Diamagnetism and the Landau bound combined

(a) A particle in the plane has H = Π² + V, where Π = p − A and ħ = 2m = 1. The field curl A is B = 6r + 1, and V = r². Enclose its lowest energy E₀ over all angular momenta.
(b) As in (a), with B = 6r + 2.
(c) As in (a), with B = 6r + 6.

Bounds are rounded outwards (lower ones down, upper ones up). Gaps and percentages come from the rounded numbers as printed.

(a) As [Π₁, Π₂] = iB, Π² − B is a square. By the diamagnetic inequality also Π² ≥ div W − W² for any radial field W, with div W = W′ + W/r. Mixing them in shares θ and 1 − θ gives H ≥ U = V + θB + (1 − θ)(div W − W²).

θ = 1 has U = r² + 6r + 1, and so E₀ ≥ 1.

θ = 0 with W = r has
  U = r² + (2 − r²) = 2
so E₀ ≥ 2.

θ = 2/3 with W = 3r/2 + 1 has
  U = r² + (2/3)(6r + 1) + (1/3)(−9r²/4 − 3r + 2 + 1/r) = r²/4 + 3r + 4/3 + 1/(3r)
  r(U − 10/3) = r³/4 + 3r² − 2r + 1/3 = 3(r − 1/3)² + r³/4 ≥ 0
so E₀ ≥ 10/3 > 3.33.

Upper bound. Take A azimuthal, of size 2r² + r/2. Radial states see the potential 4r⁴ + 2r³ + 5r²/4. The state ψ = e^(−a²r²/2) has ⟨rⁿ⁺²⟩/⟨rⁿ⟩ = (n + 2)/(2a²) and ⟨r⟩ = √π/(2a), and kinetic energy a². So ⟨H⟩ = a² + 8/a⁴ + 3√π/(2a³) + 5/(4a²), which has a minimum near a = 1.73, and a = 5/3 gives E₀ ≤ 25/9 + 648/625 + 81√π/250 + 9/20 < 4.84.

So 3.33 ≤ E₀ ≤ 4.84, a gap of 34% of ⟨Π²⟩ (4.44). Numerically (uncertified) E₀ ≈ 4.778. On the same scale the lower bounds 1.00, 2.00 and 3.33 miss it by 85%, 63% and 33%, and the upper by 1.4%.

(b) θ = 1 has U = r² + 6r + 2, and so E₀ ≥ 2.

θ = 0 with W = r has
  U = r² + (2 − r²) = 2
so E₀ ≥ 2.

θ = 3/4 with W = 2r + 1 has
  U = r² + (3/4)(6r + 2) + (1/4)(−4r² − 4r + 3 + 1/r) = 7r/2 + 9/4 + 1/(4r)
  r(U − 49/12) = 7r²/2 − 11r/6 + 1/4 = (7/2)(r − 11/42)² + 5/504 ≥ 0
so E₀ ≥ 49/12 > 4.083.

Upper bound. Take A azimuthal, of size 2r² + r. Radial states see the potential 4r⁴ + 4r³ + 2r². The state ψ = e^(−a²r²/2) has ⟨rⁿ⁺²⟩/⟨rⁿ⟩ = (n + 2)/(2a²) and ⟨r⟩ = √π/(2a), and kinetic energy a². So ⟨H⟩ = a² + 8/a⁴ + 3√π/a³ + 2/a², which has a minimum near a = 1.83, and a = 7/4 gives E₀ ≤ 49/16 + 2048/2401 + 192√π/343 + 32/49 < 5.561.

So 4.083 ≤ E₀ ≤ 5.561, a gap of 28% of ⟨Π²⟩ (5.19). Numerically (uncertified) E₀ ≈ 5.4941. On the same scale the lower bounds 2.000, 2.000 and 4.083 miss it by 67%, 67% and 27%, and the upper by 1.3%.

(c) θ = 1 has U = r² + 6r + 6, and so E₀ ≥ 6.

θ = 0 with W = r has
  U = r² + (2 − r²) = 2
so E₀ ≥ 2.

θ = 9/10 with W = 3r + 2 has
  U = r² + (9/10)(6r + 6) + (1/10)(−9r² − 12r + 2 + 2/r) = r²/10 + 21r/5 + 28/5 + 1/(5r)
  r(U − 37/5) = r³/10 + 21r²/5 − 9r/5 + 1/5 = (81/20)(r − 2/9)² + r³/10 + 3r²/20 ≥ 0
so E₀ ≥ 37/5 = 7.4.

Upper bound. Take A azimuthal, of size 2r² + 3r. Radial states see the potential 4r⁴ + 12r³ + 10r². The state ψ = e^(−a²r²/2) has ⟨rⁿ⁺²⟩/⟨rⁿ⟩ = (n + 2)/(2a²) and ⟨r⟩ = √π/(2a), and kinetic energy a². So ⟨H⟩ = a² + 8/a⁴ + 9√π/a³ + 10/a², which has a minimum near a = 2.21, and a = 9/4 gives E₀ ≤ 81/16 + 2048/6561 + 64√π/81 + 160/81 < 8.751.

So 7.400 ≤ E₀ ≤ 8.751, a gap of 16% of ⟨Π²⟩ (8.52). Numerically (uncertified) E₀ ≈ 8.7271. On the same scale the lower bounds 6.000, 2.000 and 7.400 miss it by 32%, 79% and 16%, and the upper by 0.28%.